Completing the square for H₉⁸⁺ as a centred octagon

Nucleus 1 (charge 1) is at (0,0,0); nuclei 2–9 (charge 1) are at height z = 0, 2 from the z axis, at azimuths 0°, 45°, …, 315°. They are held fixed. An electron in ℝ³, at distances r₁, …, r₉ from them, has H = −½Δ − 1/r₁ − … − 1/r₉ in atomic units. We bound its ground energy E from below by an inequality that holds point by point.

Bounds are rounded outwards (lower ones down, upper ones up). Gaps, and the percentages of them closed, come from the printed numbers.

For any real vector field F, ‖∇ψ + Fψ‖² ≥ 0 shows that E is at least the infimum of W = V + ½div F − ½|F|², V being H's potential. With unit vectors uᵢ pointing away from the nuclei, div uᵢ = 2/rᵢ. So F = u₁ + u₂ + u₃ + u₄ + u₅ + u₆ + u₇ + u₈ + u₉ cancels V exactly, but reaches |F| = 9 far away and proves only E ≥ −40.5.

The point group D₈h makes the sites within {2–9} equivalent. The distances are
site | to 1 | to 2–9
1 | – | 2 (×8)
2 | 2 | 1.53 (×2), 2.83 (×2), 3.70 (×2), 4

Keep those cusps but let F = Σ fᵢuᵢ weaken with tᵢ = rᵢ/(rᵢ + 2). Then V + ½div F = Σ [(fᵢ − Zᵢ)/rᵢ + ½uᵢ·∇fᵢ], Zᵢ being the charges. Tuning the coefficients, and then searching among round ones nearby, gives
f₁ = 1 + 2t₁² + 2.5t₁(t₂+t₃+t₄+t₅+t₆+t₇+t₈+t₉),
f₂ = 1 − 3t₂ − 4.5t₂² + 2t₂t₁ + 2t₂(t₄+t₈) − 0.5t₂(t₅+t₇) − t₂t₆,
and the others by symmetry. Far away every t is 1, so Σ fᵢ = 23 + 8×(−2.5) = 3 and W = −4.5. At some nearer points, in floating point, with W from the two rounded columns before it:
point | all tᵢ | all fᵢ | V + ½div F | ½F² | W
midway 2–3 | 0.48 0.28 0.28 0.52 0.62 0.65 0.65 0.62 0.52 | 6.41 0.36 0.36 −0.92 −1.41 −1.22 −1.22 −1.41 −0.92 | −4.043 | 0.328 | −4.371
midway 1–2 | 0.33 0.33 0.42 0.53 0.58 0.60 0.58 0.53 0.42 | 4.56 0.03 −0.43 −1.04 −1.21 −1.21 −1.21 −1.04 −0.43 | −4.449 | 0.141 | −4.590
midway 2–4 | 0.41 0.41 0.23 0.41 0.55 0.61 0.63 0.61 0.55 | 5.50 −0.32 0.49 −0.32 −1.20 −1.25 −1.17 −1.25 −1.20 | −4.478 | 0.020 | −4.498
midway 2–5 | 0.28 0.48 0.40 0.40 0.48 0.55 0.58 0.58 0.55 | 3.92 −0.79 −0.33 −0.33 −0.79 −1.13 −1.21 −1.21 −1.13 | −4.351 | 0.244 | −4.595
2 beyond 2, seen from the centroid | 0.67 0.50 0.60 0.69 0.74 0.75 0.74 0.69 0.60 | 10.72 −0.32 −0.87 −1.51 −1.58 −1.53 −1.58 −1.51 −0.87 | −2.033 | 1.235 | −3.268
At a nucleus W stays finite, but can depend on the direction of approach: −4.32 at 1 and −4.31 ± 0.20 at 2. The lowest value that a search finds is −4.667, at the distances 1.2, 1.3, 2.0, 2.6, 3.0, 3.0, 2.6, 2.0, 1.3 from the nuclei. Points prove nothing between them, so interval arithmetic covers space, up to symmetry, with about 400000 boxes, and proves W ≥ −4.67 in all of them and beyond. Hence E ≥ −4.67.

W is concave in the coefficients, so tuning them is a convex problem. The proved floors below come from unrounded coefficients, tuned with a penalty on their size and a margin far away to spare boxes; the last column is the optimum without those, on sample points and uncertified. If ten million boxes give no proof, the penalty is raised, and the table counts only the last try. Gaps are measured from the top of −4.5306 ≤ E ≤ −4.5289, which 20 Sturmian shells give in 0.7 s.
terms in fᵢ | coefficients | E ≥ | gap/(−E) | boxes | time | optimum
tᵢ | 2 | −5.89 | 30% | 1000 | 0.2 s | −5.83
up to tᵢ² | 4 | −5.5 | 21% | 7000 | 0.4 s | −5.48
up to tᵢ⁴ | 8 | −4.82 | 6.4% | 100000 | 0.8 s | −4.76
up to tᵢ², tᵢtⱼ | 10 | −4.589 | 1.3% | 8000000 | 63 s | −4.580
up to tᵢ³, tᵢtⱼ | 12 | −4.558 | 0.64% | 4000000 | 32 s | −4.545
up to tᵢ⁴, tᵢtⱼ, tᵢ²tⱼ, tᵢtⱼ² | 26 | −4.553 | 0.53% | 4000000 | 29 s | −4.533

From the optimum −5.48, two more powers of tᵢ close 76% of the gap, and the products tᵢtⱼ instead close 95%. Leaving out one product and its symmetric partners lowers the optimum −4.580 to −4.655 for t₁t₂ (2 apart), but widens the fourth row's optimal gap by under a fifth for t₂t₃ (1.53 apart), t₂t₄ (2.83 apart), t₂t₅ (3.70 apart) or t₂t₆ (4 apart).